Gap of an XYZ ferromagnet at its factorizing field on the dice lattice

Spins ½ sit on the dice lattice (each hub site has 6 neighbours; each rim site has 3 neighbours). H sums a term h over the bonds: P + Q, where P projects on |↑↑⟩ − 2|↓↓⟩ and Q on the singlet. Bound the least nonzero level Δ in the limit of large tori.

All bounds are rounded outwards (lower ones down, upper ones up). The percentage width comes from the printed bounds.

In Pauli matrices, h = 1/2 − (9/20)XX′ − (1/20)YY′ − (3/20)(Z + Z′). The two uniform products of |↑⟩ ± (√2/2)|↓⟩ have zero energy, and overlap by 1/3 per site. This H also governs the second moments of a random circuit of Haar gates on sites of dimension 3.

Upper bounds. Call one ground state's spin 0 and the orthogonal spin 1. Then h gives 01 the energy 9/10 and 11 the energy 1/5, with amplitude −1/10 for 01 ↔ 10 and −√2/5 for 01 ↔ 11. Waves of a few flips become orthogonal to both ground states on large tori. One flip spread evenly over all sites costs 4 × 4/5 = 16/5. The normalized uniform waves of one flip on hub sites, one flip on rim sites and two on bonds have the matrix [[27/5,−3√2/10,−2√3/5], [−3√2/10,27/10,−√6/5], [−2√3/5,−√6/5,13/2]], whose lowest level gives Δ ≤ 2.55. The best one-flip Bloch wave found gives Δ ≤ 2.64. Bloch waves of all configurations within 1, 2 moves of one flip (9, 45 per cell, 0.03 s) give 2.55, 2.54, and 97.1% of the best one's weight is on single flips. Allowing up to 4 moves gains nothing in the first 3 digits.

Lower bounds come from H² ≥ γH. In H², products of disjoint bonds are ≥ 0, and adjacent ones obey {h,h′} ≥ −c(h + h′), with c set by the worse parity sector of three spins:
on ↑↑↑, ↓↓↑, ↓↑↓, ↑↓↓: h + h′ = [[4,−4,0,−4], [−4,13,−5,0], [0,−5,10,−5], [−4,0,−5,13]]/10, {h,h′} = [[8,−28,40,−28], [−28,80,−65,41], [40,−65,50,−65], [−28,41,−65,80]]/100, c = 3/10
Also h² = h. So each bond is left with γ = 1 − 7 × 0.3 ≈ −1.1, which proves nothing.

Knabe's argument squares the star of bonds at each site, which counts each adjacent pair once and each h² twice. The star of 6 at hub sites has gap ≥ 0.837 and the star of 3 at rim sites has gap (15 − √61)/10 ≥ 0.718. Then each bond is left with γ = 0.837 + 0.718 − 1, and Δ ≥ 0.555.
The squares of bonds have gap (10 − 3√2)/5 ≥ 1.151. Square each instead, correct the count of h², and pay c for the adjacent pairs left over. Then each bond is left with γ = 2 × 1.151 − 1 − 3 × 0.3, and Δ ≥ 0.402.

A semidefinite program instead splits H² − γH, sharing out its nearby products and each P and Q among clusters so that every cluster's operator is ≥ 0:
clusters added | shapes so far | unknown weights | Δ ≥ | seconds
three connected sites | 3 | 6 | fails (≈ −1.1) | 0.01
a site with its neighbours and all their mutual bonds | 5 | 13 | 0.557 | 0.09
loops of 4 and 6 sites | 7 | 24 | 1.47 | 0.2
all connected sets of 4 | 13 | 66 | 1.54 | 0.3
all connected sets of 5 | 40 | 376 | 1.80 | 1
two loops with a common bond, up to 7 sites | 42 | 408 | 1.98 | 1
Without the products of disjoint bonds, the last row would give 0.605.

So 1.98 ≤ Δ ≤ 2.54, a width of 22% of the upper bound.